Classical Heisenberg spins on the trillium lattice, with J₁, J₃, J₄ and J₅

The infinite trillium lattice has sites (2,1,−1), (0,0,0), (−1,2,1), (1,−1,2), repeated with periods (4,0,0), (0,4,0) and (0,0,4), with metric R² = x² + y² + z². Each site has a classical unit vector S in three dimensions, and H = Σ J Sᵢ·Sⱼ, counting each pair once, with couplings labelled by symmetry class.

class | R² | example | pairs per site
1 | 6 | (2,1,−1) to (0,0,0) | 3
3 | 16 | (0,0,0) to (4,0,0) | 3
4 | 22 | (0,0,0) to (−3,3,2) | 3
5 | 30 | (0,0,0) to (−5,2,1) | 6

Bound the ground-state energy per site, E₀, for (J₁, J₃, J₄, J₅) = (−4, 1, −1, 1), (6, 4, 2, −3), (−3, −2, 2, 2) and (4, 4, −2, 3).

Decimal bounds are rounded outwards (lower ones down, upper ones up). The field that saturates the spins is rounded up, and gaps come from the printed bounds.

The Luttinger–Tisza method relaxes |S| = 1 on every site to ⟨|S|²⟩ = 1 on average. The energy is then a quadratic form in Fourier modes, so E₀ ≥ min λ(k), where λ is the lowest eigenvalue of Λ = ½ Σ J e^(ik·r), summed over the separations r from one sublattice to another. Here k·r = ux + vy + wz, and the sublattices are those of (0,0,0), (1,−1,2), (2,1,−1) and (−1,2,1). The nonzero upper entries are
Λ₁₁ = Λ₂₂ = Λ₃₃ = Λ₄₄ = J₃(cos 4u + cos 4v + cos 4w)
Λ₁₂ = (1/2)J₁(e^(i(u−v+2w)) + e^(i(u−v−2w))) + (1/2)J₄(e^(i(−3u+3v+2w)) + e^(i(−3u+3v−2w))) + (1/2)J₅(e^(i(5u−v+2w)) + e^(i(5u−v−2w)) + e^(i(u−5v+2w)) + e^(i(u−5v−2w)))
Λ₁₃ = (1/2)J₁(e^(i(2u+v−w)) + e^(i(−2u+v−w))) + (1/2)J₄(e^(i(2u−3v+3w)) + e^(i(−2u−3v+3w))) + (1/2)J₅(e^(i(2u+5v−w)) + e^(i(2u+v−5w)) + e^(i(−2u+5v−w)) + e^(i(−2u+v−5w)))
Λ₁₄ = (1/2)J₁(e^(i(−u+2v+w)) + e^(i(−u−2v+w))) + (1/2)J₄(e^(i(3u+2v−3w)) + e^(i(3u−2v−3w))) + (1/2)J₅(e^(i(−u+2v+5w)) + e^(i(−u−2v+5w)) + e^(i(−5u+2v+w)) + e^(i(−5u−2v+w)))
Λ₂₃ = (1/2)J₁(e^(i(u+2v+w)) + e^(i(u−2v+w))) + (1/2)J₄(e^(i(−3u+2v−3w)) + e^(i(−3u−2v−3w))) + (1/2)J₅(e^(i(5u+2v+w)) + e^(i(5u−2v+w)) + e^(i(u+2v+5w)) + e^(i(u−2v+5w)))
Λ₂₄ = (1/2)J₁(e^(i(2u−v−w)) + e^(i(−2u−v−w))) + (1/2)J₄(e^(i(2u+3v+3w)) + e^(i(−2u+3v+3w))) + (1/2)J₅(e^(i(2u−v−5w)) + e^(i(2u−5v−w)) + e^(i(−2u−v−5w)) + e^(i(−2u−5v−w)))
Λ₃₄ = (1/2)J₁(e^(i(u+v+2w)) + e^(i(u+v−2w))) + (1/2)J₄(e^(i(−3u−3v+2w)) + e^(i(−3u−3v−2w))) + (1/2)J₅(e^(i(5u+v+2w)) + e^(i(5u+v−2w)) + e^(i(u+5v+2w)) + e^(i(u+5v−2w)))

Symmetric points of the zone, with some exact eigenvalues, are:
k₁ = (0°, 0°, 0°): 3J₃ − J₁ − J₄ − 2J₅ (×3), 3J₁ + 3J₃ + 3J₄ + 6J₅
k₂ = (45°, 0°, 0°)
k₃ = (45°, 45°, 0°): J₁ − J₃ + J₄ − 2J₅ (×2), 2J₅ − J₁ − J₃ − J₄ (×2)
k₄ = (45°, 45°, 45°): −3J₃ (×4)

For (−4, 1, −1, 1), in terms of each class's mean C = ⟨Sᵢ·Sⱼ⟩, the energy per site is E = −12C₁ + 3C₃ − 3C₄ + 6C₅ ≥ −24. A squared sum of the spins a, b, c, … of a cluster is never negative, and averaging it over the cluster's symmetry images constrains these means. Brackets give the classes of its pairs. Elaborate squares can do better than simple ones, but are listed only where they match the best bound from λ.
On the 5-site cluster a (2,1,−1), b (0,0,0), c (4,0,0), d (3,−2,1), e (1,3,2) [ab, ac, cd in class 1; ad, ae, bd, be in a further class 2, with R² = 14; bc in 3; ce in 4; de in 5], ⟨|b + 2c − a − d − e|²⟩ = 8 − 10C₁ + 4C₃ − 4C₄ + 2C₅, so L₁ = 4 − 5C₁ + 2C₃ − 2C₄ + C₅ ≥ 0.
On the tetrahedron a (0,0,0), b (4,0,0), c (−1,−2,1), d (−1,2,1) [ac, ad in 1; ab, cd in 3; bc, bd in 5], ⟨|b + c + d − a|²⟩ = 4 − 4C₁ + 4C₅, so L₂ = 1 − C₁ + C₅ ≥ 0. So E + 21/2 = (3/2)L₁ + (9/2)L₂ ≥ 0.
In floating point, λ = −6, −3.2426, −8, −3 at the symmetric points. The least found is −73/8, at k = (23.3°, 23.3°, 23.3°). A grid of N steps along each reciprocal period misses at most B(2π/N)²/8, where B sums bounds on Λ's second derivatives in those phases. With B = 183/8, the grids N = 8, 64, 8192 (refined only where needed, in interval arithmetic) have the least λ = −9.1144, −9.1200, −9.1250, and so prove E₀ ≥ −10.9, −9.148, −9.1251, in 2 s. The eigenvector there would need |S|² in about the ratio 1 : 0.72 : 0.72 : 0.72 on the sublattices.
Coplanar spins at azimuth k·r + φ on the site at r (one φ for each sublattice), with k = (67°, 23°, 23°), φ = (0°, −90°, 180°, 90°), all at polar angle 90° (as whenever none is given), have C = (0.588604, −0.034899, 0.089213, −0.270238) and E ≤ −9.0570. So −9.1251 ≤ E₀ ≤ −9.0570. Relative to the size of the upper bound, the gaps were 165% (bonds), 16% (squares) and 0.75% (Luttinger–Tisza). The lower bound used only ⟨|S|²⟩ = 1, so it holds for every mode. The uniform mode has eigenvalue −6, so at magnetization M, E ≥ −9.1251 + 3.1251M², and a field h ≥ 6.26, which adds −hM, saturates the spins.

For (6, 4, 2, −3), E = 18C₁ + 12C₃ + 6C₄ − 18C₅ ≥ −54.
On a (1,−1,−2), b (0,0,0), c (4,0,0), d (−1,−2,1), e (−1,2,1), f (1,−1,2) [ab, bd, be, bf, df in 1; ac, ad, cf, ef in 2; af, bc, de in 3; ae in 4; cd, ce in 5], ⟨|a + b − c + d + e + f|²⟩ = 6 + 10C₁ + 2C₃ + 2C₄ − 4C₅, so L₃ = 3 + 5C₁ + C₃ + C₄ − 2C₅ ≥ 0.
On a (−2,1,−1), b (0,0,0), c (0,4,0), d (3,2,1), e (−2,1,3) [ab in 1; ac, bd, be, cd in 2; ae, bc in 3; ce in 4; ad, de in 5], L₄ = ⟨|a + b + c − d + e|²⟩ = 5 + 2C₁ + 4C₃ + 2C₄ − 4C₅ ≥ 0.
On (2,5,−1), (0,0,0), (4,0,0) [bc in 3; ab, ac in 5], L₅ = ⟨|b + c − a|²⟩ = 3 + 2C₃ − 4C₅ ≥ 0. So E + 21 = 3L₃ + (3/2)L₄ + (3/2)L₅ ≥ 0.
Here λ = 10, −1.6569, −18, −12 at the symmetric points. The least found is −145/8, at k = (45°, 45°, 14.5°). With B = 243/4, the grids N = 8, 64, 8192 have the least λ = −18.1059, −18.1246, −145/8, and so prove E₀ ≥ −22.8, −18.198, −18.1251, in 2 s.
Coplanar spins with k = (45°, 45°, 14.5°), φ = (0°, 180°, 180°, −90°) have C = (−0.2915399, −0.4900269, −0.2915399, 0.2915399) and E ≤ −18.1249. So −18.1251 ≤ E₀ ≤ −18.1249. The gaps were 198% (bonds), 16% (squares) and 0.0011% (Luttinger–Tisza, all from the grid and rounding).

For (−3, −2, 2, 2), E = −9C₁ − 6C₃ + 6C₄ + 12C₅ ≥ −33.
On the sites of L₂, L₆ = ⟨|b + c + d − 2a|²⟩ = 7 − 8C₁ − 2C₃ + 4C₅ ≥ 0.
On the tetrahedron a (0,0,0), b (4,0,0), c (3,2,1), d (1,3,2) [bc, cd in 1; ac, ad in 2; ab in 3; bd in 4], ⟨|a − b + c − d|²⟩ = 4 − 4C₁ − 2C₃ + 2C₄, so L₇ = 2 − 2C₁ − C₃ + C₄ ≥ 0.
On a (2,1,−1), b (0,0,0), c (4,0,0), d (−1,−2,1), e (1,3,2) [ab, ac, bd in 1; ae, be in 2; bc in 3; ad, ce in 4; cd, de in 5], ⟨|a − b + c + 2d + e|²⟩ = 8 − 4C₁ − 2C₃ + 6C₄ + 8C₅, so L₈ = 4 − 2C₁ − C₃ + 3C₄ + 4C₅ ≥ 0.
On (0,0,0), (4,0,0), (−1,−2,1) [ac in 1; ab in 3; bc in 5], L₉ = ⟨|b + c − a|²⟩ = 3 − 2C₁ − 2C₃ + 2C₅ ≥ 0. So E + 291/20 = (3/20)L₆ + (3/20)L₇ + (39/20)L₈ + (9/5)L₉ ≥ 0.
Here λ = −9, −9.0711, −3, 6 at the symmetric points. The least found is −9.3186, at k = (5.6°, 0°, 0°). With B = 321/8, the grids N = 8, 64, 8192 have the least λ = −9.1637, −9.3185, −9.31856, and so prove E₀ ≥ −12.3, −9.367, −9.3186, in 4 s.
Coplanar spins with k = (0°, 0°, 5.6°), φ = (0°, 180°, −90°, 90°) have C = (−0.39204, 0.97485, −0.13430, −0.51600) and E ≤ −9.3185. So −9.3186 ≤ E₀ ≤ −9.3185. The gaps were 254% (bonds), 56% (squares) and 0.0011% (Luttinger–Tisza, all from the grid and rounding).

For (4, 4, −2, 3), E = 12C₁ + 12C₃ − 6C₄ + 18C₅ ≥ −48.
On the tetrahedron a (−2,1,−1), b (0,0,0), c (3,2,1), d (1,−1,2) [ab, bd in 1; bc, cd in 2; ad in 4; ac in 5], L₁₀ = ⟨|2a + b + c − d|²⟩ = 7 + 2C₁ − 4C₄ + 4C₅ ≥ 0.
On the sites of L₂, ⟨|a + b + c + d|²⟩ = 4 + 4C₁ + 4C₃ + 4C₅, so L₁₁ = 1 + C₁ + C₃ + C₅ ≥ 0.
On (0,0,0), (4,0,0), (2,−3,3) [ab in 3; ac, bc in 4], ⟨|a + b − 2c|²⟩ = 6 + 2C₃ − 8C₄, so L₁₂ = 3 + C₃ − 4C₄ ≥ 0.
On the sites of L₅, ⟨|2a + b + c|²⟩ = 6 + 2C₃ + 8C₅, so L₁₃ = 3 + C₃ + 4C₅ ≥ 0. So E + 150/7 = (6/7)L₁₀ + (72/7)L₁₁ + (9/14)L₁₂ + (15/14)L₁₃ ≥ 0.
Here λ = 4, −4.4853, −8, −12 at the symmetric points. The least found is −12.6223, at k = (40.2°, 40.2°, 40.2°). With B = 117/2, the grids N = 8, 64, 8192 have the least λ = −12.4308, −12.6132, −12.6223, and so prove E₀ ≥ −17.0, −12.684, −12.6224, in 4 s. The eigenvector there would need |S|² in about the ratio 1 : 0.49 : 0.49 : 0.49 on the sublattices.
Coplanar spins with k = (49.8°, 40.2°, 40.2°), φ = (0°, −90°, 180°, 90°) have C = (0.097290, −0.944376, 0.043214, −0.118917) and E ≤ −12.5648. So −12.6224 ≤ E₀ ≤ −12.5648. The gaps were 282% (bonds), 71% (squares) and 0.46% (Luttinger–Tisza).